Zero-range trimers of two identical ⁴¹K bosons and one ¹⁷³Yb atom

Two identical ⁴¹K bosons and one ¹⁷³Yb atom are at rest in the continuum, with orbital angular momentum L = 0. Units are such that ħ²/2m = 1 and 41/173. The ⁴¹K–¹⁷³Yb and ⁴¹K–⁴¹K pairs have zero-range s-wave forces, which act only while the third particle's wave number q is below Λ = 1. The scattering length is a₁ = −20, −200, −1000, ∞, 1000, 300 or 20 for the first, with a₂ = −300. Enclose the trimers' energies E = −B.

Bounds and ranges are rounded outwards (lower ends down, upper ends up), with λ and each entry of Schur's maximum rounded up. Percentage excesses come from the printed bounds.

Counting levels. Below the dimer threshold, the number of levels under −B equals the number of eigenvalues above 1 of the Skorniakov–Ter-Martirosian kernel K(q, q′) on 0 < q < Λ (Birman–Schwinger). With k = ħ²/2m, a pair ij and its spectator l have kinetic energy κp² + νq², where κ = kᵢ + kⱼ and ν = kₗ + kᵢkⱼ/κ, and d(q) is the pair's inverse scattering amplitude. Passing a particle k from a pair κ to a pair κ′ contributes w/(π sin φ) times the Legendre function Q₀(z) = artanh(1/z), where sin φ = k/√(κκ′) and w counts the exchanges:
⁴¹K–¹⁷³Yb has κ = 214/173 and ν ≈ 1.192, so d₁(q) = √(0.9633q² + 0.8084B) − 1/a₁;
⁴¹K–⁴¹K has κ = 2 and ν ≈ 0.7370, so d₂(q) = √(0.3685q² + (1/2)B) − 1/a₂;
w = 1 and sin φ ≈ 0.1916 give K₁₁ ≈ 1.661 Q₀[((214/173)q² + (214/173)q′² + B)/((82/173)qq′)]/√(d₁(q) d₁(q′));
w = √2 and sin φ ≈ 0.6358 give K₁₂ ≈ 0.7081 Q₀[(2q² + (214/173)q′² + B)/(2qq′)]/√(d₁(q) d₂(q′)).
K is symmetric, and its other blocks vanish. These decimals are rounded, and everything is calculated from the unrounded κ, ν and sin φ.

Scale invariance. At B = 1/a = 0 and without the cut-off, each block multiplies q^(is − 1/2) by 2w sinh(φs)/[s sin 2φ cosh(πs/2)], with q measured in units of √κ. At s = 0 these form the matrix [1.0252, 1.9856; 1.9856, 0], whose top eigenvalue is at most λ = 2.564. It falls to 1 at s₀ ∈ [1.06168, 1.06169], so when every a is infinite there is an Efimov tower, with energy ratios tending to exp(2π/s₀) ≈ 371.7. Since Q₀ is positive and falls as B grows, Schur's test rules out levels below −B if d(q) ≥ λq√(ν/κ) for all q < Λ. Take a₁ = −20. The worst q is Λ, so B ≤ max of κ(λΛ√(ν/κ) + 1/a)² − νΛ², that is of 6.34 and 4.09.

Sharper tests. A trace of K² or K⁴ below 1 also excludes levels. For two-sided bounds, K is interpolated at n Gauss points on each of about 6 panels (more at shallower depths). Analyticity bounds the error in the Hilbert–Schmidt norm by a δ ∝ 3⁻ⁿ, and no eigenvalue moves by more. For the lowest level:
test | B ≥ | B ≤ | its excess over the best lower bound | time
Schur's test | – | 6.34 | 15755% | <0.01 s
tr K² < 1 | – | 0.0819 | 105% | 0.08 s
tr K⁴ < 1 | – | 0.0469 | 17% | 0.07 s
n = 7, δ ≈ 0.077 | 0.013 | 0.064 | 60% | 0.1 s
n = 10, δ ≈ 0.0028 | 0.0392 | 0.0408 | 2.0% | 0.09 s
n = 14, δ ≈ 3.5×10⁻⁵ | 0.039979 | 0.039998 | 0.024% | 0.1 s
n = 19, δ ≈ 1.4×10⁻⁷ | 0.03998832 | 0.03998850 | 0.00045% | 0.2 s
At that level K's largest eigenvalues in size are about 1.000, −0.615, 0.208, −0.135 and 0.045; all but the 1 are slack in the traces. The leading eigenvector is 62% ⁴¹K–¹⁷³Yb and 38% ⁴¹K–⁴¹K. As the depth below threshold shrinks, the three highest eigenvalues rise (uncertified; the trace runs over all, unrounded):
depth | first | second | third | tr K²
4 | 0.0612 | 0.00041 | 3.9×10⁻⁶ | 0.005107
0.4 | 0.4418 | 0.0318 | 0.00275 | 0.2675
0.04 | 0.9999 | 0.2079 | 0.0446 | 1.442
0.004 | 1.344 | 0.4550 | 0.1499 | 2.849
0.0004 | 1.481 | 0.6319 | 0.2647 | 3.788
4×10⁻⁶ | 1.522 | 0.7247 | 0.3634 | 4.328
4×10⁻⁸ | 1.523 | 0.7276 | 0.3691 | 4.359

The spectrum, with n = 19 (14 for the last column) and up to five levels. Depths are measured from the threshold.
a₁ | threshold B | depths of the levels | any other is shallower than
−20 | 0 | [0.03998, 0.03999] | 1×10⁻⁹
−200 | 0 | [0.05268, 0.05270]; [3.734×10⁻⁵, 3.735×10⁻⁵] | 1×10⁻⁹
−1000 | 0 | [0.05391, 0.05392]; [8.921×10⁻⁵, 8.922×10⁻⁵] | 1×10⁻⁹
∞ | 0 | [0.05422, 0.05423]; [0.0001050, 0.0001051] | 1×10⁻⁹
1000 | 1.237×10⁻⁶ | [0.05453, 0.05454]; [0.0001209, 0.0001210]; [8.447×10⁻⁸, 8.449×10⁻⁸] | 1×10⁻⁹
300 | 1.374×10⁻⁵ | [0.05525, 0.05526]; [0.0001530, 0.0001531] | 1×10⁻⁹
20 | 0.003092 | [0.06795, 0.06796]; [1.206×10⁻⁵, 1.207×10⁻⁵] | 3×10⁻⁷
At a₁ = −20, −200 and −1000 the trimer is Borromean, as no pair binds.